Ground-state bootstrap of a Fermi–Pasta–Ulam–Tsingou chain with fixed ends

On the whole of ℝ², with ħ = 1, H = ½(p_x² + p_y²) + V and
  V = [x⁴ + (y − x)⁴ + y⁴] − y².
Bound the ground energy E₀ on both sides.

Bounds, including derived ones, are rounded outwards (lower ones down, upper ones up). Widths and growth factors come from the printed numbers, and keep two significant digits.

Expanded, V = 2x⁴ − 4x³y + 6x²y² − 4xy³ + 2y⁴ − y². The ground state is invariant under (x, y) → (−x, −y). The partial derivatives of V are
  V_x = 8x³ − 12x²y + 12xy² − 4y³
  V_y = −4x³ + 12x²y − 12xy² + 8y³ − 2y
Stationarity, ⟨[H, O]⟩ = 0, gives
  O = xp_x: ⟨p_x²⟩ = 8⟨x⁴⟩ − 12⟨x³y⟩ + 12⟨x²y²⟩ − 4⟨xy³⟩
  O = yp_y: ⟨p_y²⟩ = −4⟨x³y⟩ + 12⟨x²y²⟩ − 12⟨xy³⟩ + 8⟨y⁴⟩ − 2⟨y²⟩
  O = xp_y − yp_x: −4⟨x⁴⟩ + 4⟨x³y⟩ − 4⟨xy³⟩ + 4⟨y⁴⟩ − 2⟨xy⟩ = 0
So E₀ = ⟨ε⟩, with ε = 6x⁴ − 12x³y + 18x²y² − 12xy³ + 6y⁴ − 2y².

Every state has ⟨O†O⟩ ≥ 0, and the ground state also has ⟨O†[H, O]⟩ ≥ 0, as O cannot lower its energy. For O = ∂_x + W, with a polynomial W, these are ⟨P⟩ ≥ 0 and ⟨N⟩ ≥ 0, where
  P = xV_x + W² − W_x, N = ½V_xx − 2WV_x + 0.5|∇W|², and likewise in the other variables.

From below:
  O = ∂_x + 2x − 0.7y: P₁ = 8x⁴ − 12x³y + 12x²y² − 4xy³ + 4x² − 2.8xy + 0.49y² − 2
  O = ∂_y − 0.7x + 1.4y: P₂ = −4x³y + 12x²y² − 12xy³ + 8y⁴ + 0.49x² − 1.96xy − 0.04y² − 1.4
  ε − 0.5P₁ − 0.5P₂ = 2x⁴ − 4x³y + 6x²y² − 4xy³ + 2y⁴ − 2.245x² + 2.38xy − 2.225y² + 1.7
This equals 1.03 + vᵀGv, where the positive pivots of G's Gaussian elimination show that it is a sum of squares:
  v = (y², xy, x², 1), G = [2, −2, 1.9, −1.1125; −2, 2.2, −2, 1.19; 1.9, −2, 2, −1.1225; −1.1125, 1.19, −1.1225, 0.67], pivots ≈ 2.0, 0.20, 0.15, 0.016
Hence E₀ ≥ 1.03.

From above:
  O = ∂_x + 3.4x − 0.3y: N₃ = −54.4x⁴ + 86.4x³y − 88.8x²y² + 34.4xy³ − 2.4y⁴ + 12x² − 12xy + 6y² + 5.825
  O = ∂_y − 0.3x + 2.9y: N₄ = −2.4x⁴ + 30.4x³y − 76.8x²y² + 74.4xy³ − 46.4y⁴ + 6x² − 13.2xy + 23.6y² + 3.25
  −ε − 0.14N₃ − 0.16N₄ = 2x⁴ − 4.96x³y + 6.72x²y² − 4.72xy³ + 1.76y⁴ − 2.64x² + 3.792xy − 2.616y² − 1.3355
This equals −2.39 + vᵀGv:
  v = (y², xy, x², 1), G = [1.76, −2.36, 1.6, −1.308; −2.36, 3.52, −2.48, 1.896; 1.6, −2.48, 2, −1.32; −1.308, 1.896, −1.32, 1.0545], pivots ≈ 1.8, 0.36, 0.23, 0.026
Hence E₀ ≤ 2.39.

Give weight 1 to x and y and weight 2 to each momentum. Both conditions, for all O up to a total weight, and stationarity, for products of two such O, form a semidefinite program in the moments. Its least and greatest ⟨H⟩ bound E₀, and its duals are checked exactly. The width between the bounds is relative to the zero-point energy, E₀ − min V ≈ 1.75.

constraints | free moments | lower | upper | width | seconds
⟨V⟩ with position moments only | 8 | −0.2223 | none | — | 0.02
weight 2, without ⟨O†[H, O]⟩ ≥ 0 | 7 | 1.09 | none | — | 0.02
weight 2 (8 operators) | 7 | 1.09 | 2.08 | 0.57 | 0.04
weight 3 (16 operators) | 15 | 1.5261 | 1.586 | 0.034 | 0.06
weight 4 (30 operators) | 24 | 1.531117 | 1.53160 | 2.8×10⁻⁴ | 0.2
weight 5 (50 operators) | 39 | 1.53113480 | 1.53113581 | 5.8×10⁻⁷ | 0.7
weight 6 (80 operators) | 55 | 1.53113484 | 1.53113485 | 5.7×10⁻⁹ | 2

Trial states give E₀ ≤ 1.74 (Hartree product) and E₀ ≤ 1.53113485 (44 oscillator states a variable). The bootstrap's upper bound passes the first at weight 3.

With constraints left out at weight 4, each bound's distance from the opposite end of the best interval, [1.53113484, 1.53113485], grows by the factor in brackets:

restriction | lower | upper
momenta appear in no product | 1.517 (×790) | 2.08 (×1200)
no product of two momenta | 1.53092 (×12) | 1.53193 (×1.7)
⟨O†O⟩ only without momenta | 1.21 (×18000) | 1.585 (×120)
⟨O†[H, O]⟩ ≥ 0 only to weight 3, stationarity kept | 1.5261 (×280) | 1.586 (×120)
no O of weight 4 acts on x | 1.5288 (×130) | 1.573 (×90)

The same constraints bound other means. The further columns are uncertified.

mean of | certified at weight 4 | a loose optimum at weight 2, without ⟨O†[H, O]⟩ ≥ 0 | Hartree product state
x² | [0.24640, 0.24668] | 0.2893 | 0.19
y² | [0.29424, 0.29461] | 0.40 | 0.22
xy | [0.10227, 0.10249] | 0.13 | 0 within 10⁻⁴
x⁴ | [0.16795, 0.16812] | 0.1436 | 0.10
p_x² | [1.20854, 1.20888] | 1.01 | 1.32

The loose optimum has ⟨x⁴⟩/⟨x²⟩² = 1.72, while the true ratio is in [2.760, 2.770]. The covariance of x and y is in [0.10227, 0.10249], so they are correlated. The variance of y is at least 0.294, so the dipole sum rule makes its polarizability at least 4 × 0.294² ≥ 0.345.